³¹P in the d5/2–s1/2–d3/2 shell model with a surface delta force, spin 11/2

³¹P is modelled as seven protons and eight neutrons outside an inert ¹⁶O core, in the finite basis of the orbits 0d5/2, 1s1/2 and 0d3/2 at ε = 0, 0.9 and 5.1 MeV. They interact only through the surface delta force −4πA δ(Ω₁₂), with all radial integrals set to 1 and A = 1 MeV for pairs of isospin 0 and 0.7 MeV for isospin 1. Bound E, the lowest of the 5,310 levels with spin I = 11/2.

Bounds are rounded outwards (lower ones down, upper ones up). Gaps come from the printed numbers, and each set of other percentages is rounded to sum to 100%, counting any unlisted rest.

Diagonal elements of the interaction V, in MeV:
d5/2–d5/2, J = 0…5: −2.10, −1.63, −0.48, −0.91, −0.20, −1.43
d5/2–s1/2, J = 2, 3: −0.80, −2.00 (T = 0) and −0.84, 0 (T = 1)
d5/2–d3/2, J = 1…4: −3.60, −1.43, −0.74, −1.43 (T = 0) and 0, −0.24, 0, −0.80 (T = 1)
s1/2–s1/2, J = 0, 1: −0.70, −1.00
s1/2–d3/2, J = 1, 2: −2.00, −1.20 (T = 0) and 0, −0.56 (T = 1)
d3/2–d3/2, J = 0…3: −1.40, −1.20, −0.28, −1.20
Between J = 0 pairs in d5/2, s1/2, d3/2, V ≈ [−2.10, −1.21, −1.71; −1.21, −0.70, −0.99; −1.71, −0.99, −1.40].

Average over all determinants of protons (d5/2)⁶ (s1/2)¹, neutrons (d5/2)⁶ (s1/2)². Pair counts times means of the unrounded V, isospin 0 then 1, are 21·(−1.2857) + 45·(−0.4200) for d5/2–d5/2, 9·(−1.5000) + 27·(−0.3500) for d5/2–s1/2 and 1.5·(−1.0000) + 1.5·(−0.7000) for s1/2–s1/2. With Σε = 2.7, this centroid, taken without regard to spin, is −68.70.

H is the sum over 105 pairs of V + (ε₁ + ε₂)/14, whose lowest eigenvalues, with their (J, T), are at least −5.743 (1, 0), −3.961 (0, 1), −3.335 (3, 0) and −3.118 (2, 0). So E ≥ 105·(−5.743) ≥ −603.02. By Sasaki's bound one pair state holds at most (15 − 1)/2 = 7 pairs, so filling the multiplets gives E ≥ 21·(−5.743) + 21·(−3.961) + 49·(−3.335) + 14·(−3.118) ≥ −410.86.

Minimizing ⟨H⟩ over two-body density matrices that obey necessary conditions gives a lower bound. Coupled to good angular momentum, the matrix has 63 entries, with ⟨I²⟩ = 143/4 (which fixes the spin only on average) and ⟨T²⟩ ≥ 3/4. D, Q and G require ⟨O†O⟩ ≥ 0 for O = aa, a†a† and a†a, and T1 and T2 require ⟨O†O + OO†⟩ ≥ 0 for a†a†a† and a†a†a, in blocks labelled by the rank and isospin of O. Where a row's optimum clearly violates a block not yet imposed, one is named.
conditions | blocks, largest size | E ≥ | gap | violated eigenvalue | time
D | 10, 5 | −286.40 | 3630% | G(2, 0): −5.1 | 40 ms
DQ | 20, 5 | −133.32 | 1079% | G(1, 0): −1.5 | 70 ms
DG | 22, 8 | −79.08 | 175% | Q(3, 0): −0.15 | 0.1 s
DQG | 32, 8 | −77.32 | 145% | T2(1/2, 1/2): −0.16 | 0.1 s
+T1 | 45, 22 | −77.26 | 144% | T2(1/2, 1/2): −0.15 | 0.2 s
+T2 | 60, 66 | −73.34 | 79% | – | 1 s
From above, diagonalization (13,227 states, 2 s) gives −68.60. So −73.34 ≤ E ≤ −68.60 MeV, with the lower bound from the +T2 row, whose own certificate isn't printed. Gaps to that upper bound are shares of 6.00 MeV, the depth of V's lowest eigenvalue.

In the trial state, the DQG certificate's squares make up its gap of 8.72 MeV (G 88%, Q 12%). Of its 12 G blocks, these matter most. Listed, from unrounded values, are the lowest eigenvalue at the DQ optimum, the MeV lost if the block is dropped, its squares' value in the trial state, and the main transitions in its leading square.
block | eigenvalue | loss | value | transitions
(1, 0) | −1.47 | 9.7 | 0.66 | 56% d3/2→d5/2, 19% d3/2→d3/2, 12% s1/2→s1/2
(2, 1) | −0.64 | 6.0 | 1.41 | 25% d3/2→d5/2, 23% s1/2→d5/2, 23% d3/2→s1/2
(1, 1) | −0.58 | 4.9 | 2.39 | 43% d3/2→d5/2, 24% d5/2→d5/2, 13% d5/2→d3/2
(2, 0) | −1.44 | 1.7 | 0.94 | 32% d3/2→s1/2, 32% d3/2→d5/2, 14% s1/2→d3/2
(3, 0) | −0.90 | 1.3 | 1.12 | 48% d3/2→d5/2, 18% d3/2→d3/2, 11% d5/2→d3/2
(3, 1) | −0.26 | 0.32 | 1.09 | 31% s1/2→d5/2, 27% d5/2→s1/2, 25% d5/2→d5/2
(0, 1) | −1.00 | 0.037 | 0.06 | 60% d5/2→d5/2, 27% d3/2→d3/2, 13% s1/2→s1/2

The orbits' occupations (uncertified), and the number of pairs in the fullest J = 0 isotriplet:
optimum | d5/2 | s1/2 | d3/2 | pairs
DQ | 8.20 | 2.80 | 4.00 | 6.82
DQG | 8.58 | 2.84 | 3.57 | 2.43
+T1 | 8.58 | 2.89 | 3.54 | 2.40
+T2 | 9.36 | 3.28 | 2.36 | 2.50
diagonalization | 9.59 | 3.34 | 2.07 | 2.25

With ⟨H⟩ ≤ −68.6 added, the last rung proves that the lowest state has, on average, 7.49 to 11.06 nucleons in d5/2, 1.18 to 4.00 in s1/2 and 0.66 to 4.49 in d3/2. So d5/2 holds at least 0.94 fewer than the 12 of simple filling.